Lehmann's bounds on two ¹A₁ levels of two electrons on four charges 3/4 (regular tetrahedron, R = 2.5 bohr)

Two electrons move in the continuum around fixed point charges: X(1), X(2), X(3) and X(4) form a regular tetrahedron of edge R, where R = 2.5. In atomic units Ĥ = h₁ + h₂ + 1/r₁₂, with h = −∇²/2 − (3/4)/r_X(1) − (3/4)/r_X(2) − (3/4)/r_X(3) − (3/4)/r_X(4). Energies omit the Coulomb energy among the centres, 6·(9/16)/2.5 = 1.35. The point group is Td, with X(1) at (0.88, 0.88, 0.88), X(2) at (−0.88, −0.88, 0.88), X(3) at (0.88, −0.88, −0.88) and X(4) at (−0.88, 0.88, −0.88). In the sector ¹A₁ (totally symmetric), the levels are E₀ ≤ E₁ ≤ …, with each multiplet counted once. Enclose the lowest few together.

Energy bounds are rounded outwards (lower ones and ρ down, upper ones up), and certified gaps are rounded up. The height above E₀ and its percentage come from the printed bounds.

The states of h below −0.229 are counted by the eigenvalues above 1 of its Birman–Schwinger kernel. Expanding that in 1540 Sturmians, with a bound on the rest, shows that eigenvalue number 30 is at most 0.93, so there are only 29: 4×a₁ + 6×t₂ + 2×e + t₁. Gaussian orbitals |i⟩ approximate those, and 2×a₁ + 2×t₂ + e more, marked °, allow for correlation. Bounds on their residuals prove h ≥ Σ eᵢ|i⟩⟨i| − 0.229(1 − P), where P projects on all 39. These are the main ones used below, with their radius about the centre of charge and their e:

orbital | √⟨r²⟩ | e
1a₁ | 1.75 | −1.3773
1t₂ | 2.41 | −0.9102
2a₁ | 4.05 | −0.5858
3a₁ | 7.4 | −0.3199
4a₁ | 6.2 | −0.2846
5a₁° | 5.1 | −0.1503
6a₁° | 3.3 | −0.0411

Without repulsion a configuration has its bare energy, the sum of its e. A state with an electron outside P is only known to lie above −1.3773 − 0.229 = −1.6063, a ceiling on every bound from these orbitals. Bazley's projection restores part of the repulsion: by Cauchy–Schwarz, 1/r₁₂ is at least the operator that is (Q r₁₂ Q)⁻¹ on a set Q of configurations and 0 elsewhere, so that replacement lowers every level.

Alone in Q, a configuration is lifted by 1/⟨r₁₂⟩, which is less than its true ⟨1/r₁₂⟩, while the others stay at their bare energies. The lowest few are:

sector | configuration | bare | ⟨r₁₂⟩ | bare + 1/⟨r₁₂⟩ | ⟨1/r₁₂⟩
¹A₁ | (1a₁)² | −1.3773 − 1.3773 = −2.7546 | 2.277 | −2.32 | 0.562
¹A₁ | 1a₁ 2a₁ | −1.3773 − 0.5858 = −1.9631 | 4.046 | −1.72 | 0.343
¹A₁ | (1t₂)² | −0.9102 − 0.9102 = −1.8204 | 2.882 | −1.47 | 0.520
¹A₁ | 1a₁ 3a₁ | −1.3773 − 0.3199 = −1.6972 | 7.113 | −1.56 | 0.196
¹A₁ | 1a₁ 4a₁ | −1.3773 − 0.2846 = −1.6619 | 6.089 | −1.50 | 0.193
¹A₁ | 1a₁ 5a₁° | −1.3773 − 0.1503 = −1.5276 | 4.412 | −1.30 | 0.422
¹A₁ | 1a₁ 6a₁° | −1.3773 − 0.0411 = −1.4184 | 3.201 | −1.11 | 0.462

That projection supplies a ρ ≤ Eₙ. Take the lowest n Ritz functions ψ of K correlated Gaussians, with upper bounds λ and residuals r = (Ĥ − λ)ψ. If their matrix of (Ĥ − x)(Ĥ − ρ) has k negative eigenvalues, then at least k levels lie between x and ρ, so Eₙ₋ₖ > x. That is Lehmann's bound. Even with half its kinetic energy, h is certified to stay above −1.68. So with T the electrons' kinetic energy and any s > 0, Ĥ + c ≥ (T + s)/2 for c = 3.36 + s/2. Dividing the product by Ĥ + c gives a weighted bound, in which (ρ + c)μ takes the place of ‖r‖² when x is near λ, for a certified μ ≥ 2⟨r|(T + s)⁻¹|r⟩. For comparison, "one by one" estimates the gap from applying that to single functions from the top down, each taking as its ρ the better of the result for the level above and Bazley's bound on it.

¹A₁ has 6·7/2 (a₁⊗a₁) + 8·9/2 (t₂⊗t₂) + 3·4/2 (e⊗e) + 1·2/2 (t₁⊗t₁) = 64 configurations. With Q made from the lowest orbitals:

orbitals | size of Q | E₀ ≥ | E₁ ≥ | E₂ ≥
1 | 1 | −2.3154 | −1.9631 | −1.8204
4 | 2 | −2.2992 | −1.9631 | −1.6972
5 | 4 | −2.2908 | −1.6985 | −1.6972
8 | 6 | −2.2903 | −1.6977 | −1.6972
13 | 10 | −2.2877 | −1.6972 | −1.6929
18 | 21 | −2.2856 | −1.6929 | ceiling
29 | 35 | −2.2846 | −1.6921 | ceiling
33 | 47 | −2.2769 | −1.6870 | ceiling
39 | 64 | −2.2710 | −1.6840 | ceiling

Take n = 2, ρ = −1.607, s = 0.5 and c = 3.61. In brackets is each Ritz value's gap to its weighted lower bound, with both rounded outwards:

K | λ₀ | λ₁ | seconds
2 | −2.219 (0.925) | −1.635 (0.840) | 0.4
4 | −2.247 (0.124) | −1.663 (0.669) | 1
8 | −2.258 (0.022) | −1.6756 (0.1741) | 2.5
16 | −2.2607 (0.0030) | −1.6780 (0.0343) | 6.2
32 | −2.26103 (0.00040) | −1.6784 (0.0037) | 19
64 | −2.261074 (0.000030) | −1.67852 (0.00037) | 67

At K = 64, the certified gaps compare with the estimates from the matrix's diagonal alone:

level | ‖r‖²/(ρ − λ) | unweighted gap | μ(ρ + c)/(ρ − λ) | weighted gap | one by one
E₀ | 0.00864/0.654074 ≈ 0.013 | 0.014 | 9.44×10⁻⁶·2.003/0.654074 ≈ 2.9×10⁻⁵ | 0.000030 | 3.1×10⁻⁵
E₁ | 0.00941/0.07152 ≈ 0.13 | 0.14 | 1.26×10⁻⁵·2.003/0.07152 ≈ 0.00035 | 0.00037 | 0.00035

level | leading configurations (uncertified) | best enclosure | height above E₀
E₀ | (1a₁)² 94% | [−2.261104, −2.261074] | —
E₁ | 1a₁ 2a₁ 78%, 1a₁ 3a₁ 18% | [−1.67889, −1.67852] | [0.582184, 0.582584] (±0.034%)